Extinction rate of a population with one-way infection and death by isolation

Each site of an infinite chain is empty (0) or holds a particle (1). Strings of adjacent sites change as follows:
1 → 0 at rate 1
10 → 11 at rate 0.5
010 → 000 at rate 0.75
Bound the gap α above the empty state: the supremum of the rates at which the mean particle number decays exponentially from every finite start.

Bounds are rounded outwards (lower ones down, upper ones up). Percentages come from the printed bounds.

Let [w] count the occurrences of a pattern w, with * for any site, and let a prime denote the expected rate of change. Empty sites can be eliminated, as in [10] = [1] − [11]. Then
[1]′ = −1.25[1] + [11] − 0.75[111]
[11]′ = 0.5[1] − 2.5[11] + 0.5[1*1] − 0.5[111]
[1*1]′ = 0.5[11] − 3.5[1*1] + [111] + 0.5[1**1] + 0.75[1*11] + 0.25[11*1] − 1.5[1111]
[111]′ = 0.5[11] + 0.5[1*1] − 4[111] + 0.5[1*11] − 0.5[1111]

Lower bounds. These equations need not close. It is enough to find a combination F, at least a multiple of the particle number, with F′ ≤ −γF in every finite configuration; then α ≥ γ.
- F = [1] has F′ = −1.25[1] + [11] − 0.75[111]. On the configurations 1, 11, 101, 111, 1001, 1011, 1101, 1111, −F′/F is 1.25, 0.75, 1.25, 0.83, 1.25, 0.92, 0.92, 0.88. In general −F′ − 0.75F = 0.5[010] + 0.25[111] ≥ 0, so α ≥ 0.75.
- F = 5[1] + 2[11] has F′ = −5.25[1] + [1*1] − 4.75[111]. On the configurations 1, 11, 101, 111, 1001, 1011, 1101, 1111, −F′/F is 1.05, 0.88, 0.95, 1.03, 1.05, 0.87, 0.87, 1.10. In general −F′ − 0.79F = 0.01[1] + [001] + 0.29[010] + 3.46[111] ≥ 0, so α ≥ 0.79.
- F = 15[1] + 8[11] + [1*1] − 5[111] = 15[1] + 4[11] + 4[011] + [101] has F′ = −14.75[1] − 7[11] − 2[1*1] + 5.75[111] + 0.5[1**1] − 1.75[1*11] + 0.25[11*1] + [1111]. On the configurations 1, 11, 101, 111, 1001, 1011, 1101, 1111, −F′/F is 0.98, 0.96, 1.02, 0.96, 0.97, 1.01, 0.97, 0.95. In general −F′ − 0.94F = 0.14[1] + 0.82[101] + 0.5[0001] + 0.01[0010] + 0.75[0101] + 1.24[1011] ≥ 0, so α ≥ 0.94.

Upper bounds. Ending the process once its particles span more than 3 sites only speeds the decay. The shapes 1, 11, 101, 111 then have the generator G = [[−2.25,0.5,0,0], [2,−2.5,0,0.5], [3.5,0,−4.5,0.5], [0,2,1,−3.5]]. The vector f = (13, 30, 18, 32) has −Gf = (14.25, 33, 19.5, 34) ≤ 1.10f, so α ≤ 1.10. Widths 2, 4, 6, 9, 12 with f optimized give 1.37, 1.009, 0.9728, 0.96931, 0.969223 (the last in 4 s).

An F with F′ ≥ −γF likewise gives α ≤ γ. Linear programs over the patterns up to each length, verified in integers, give:
length | α ≥ | α ≤ | seconds
1 | 0.750 | 1.25 | 0.2
2 | 0.796 | 1.16 | 0.2
3 | 0.954 | 0.9750 | 0.2
4 | 0.9665 | 0.96935 | 0.2
5 | 0.96858 | 0.969230 | 0.4
6 | 0.96897 | 0.969230 | 0.7
8 | 0.969190 | 0.969230 | 15

So 0.969190 ≤ α ≤ 0.969223, a width of 0.0034% of the upper bound. Counts of single sites reach 77% of the upper bound.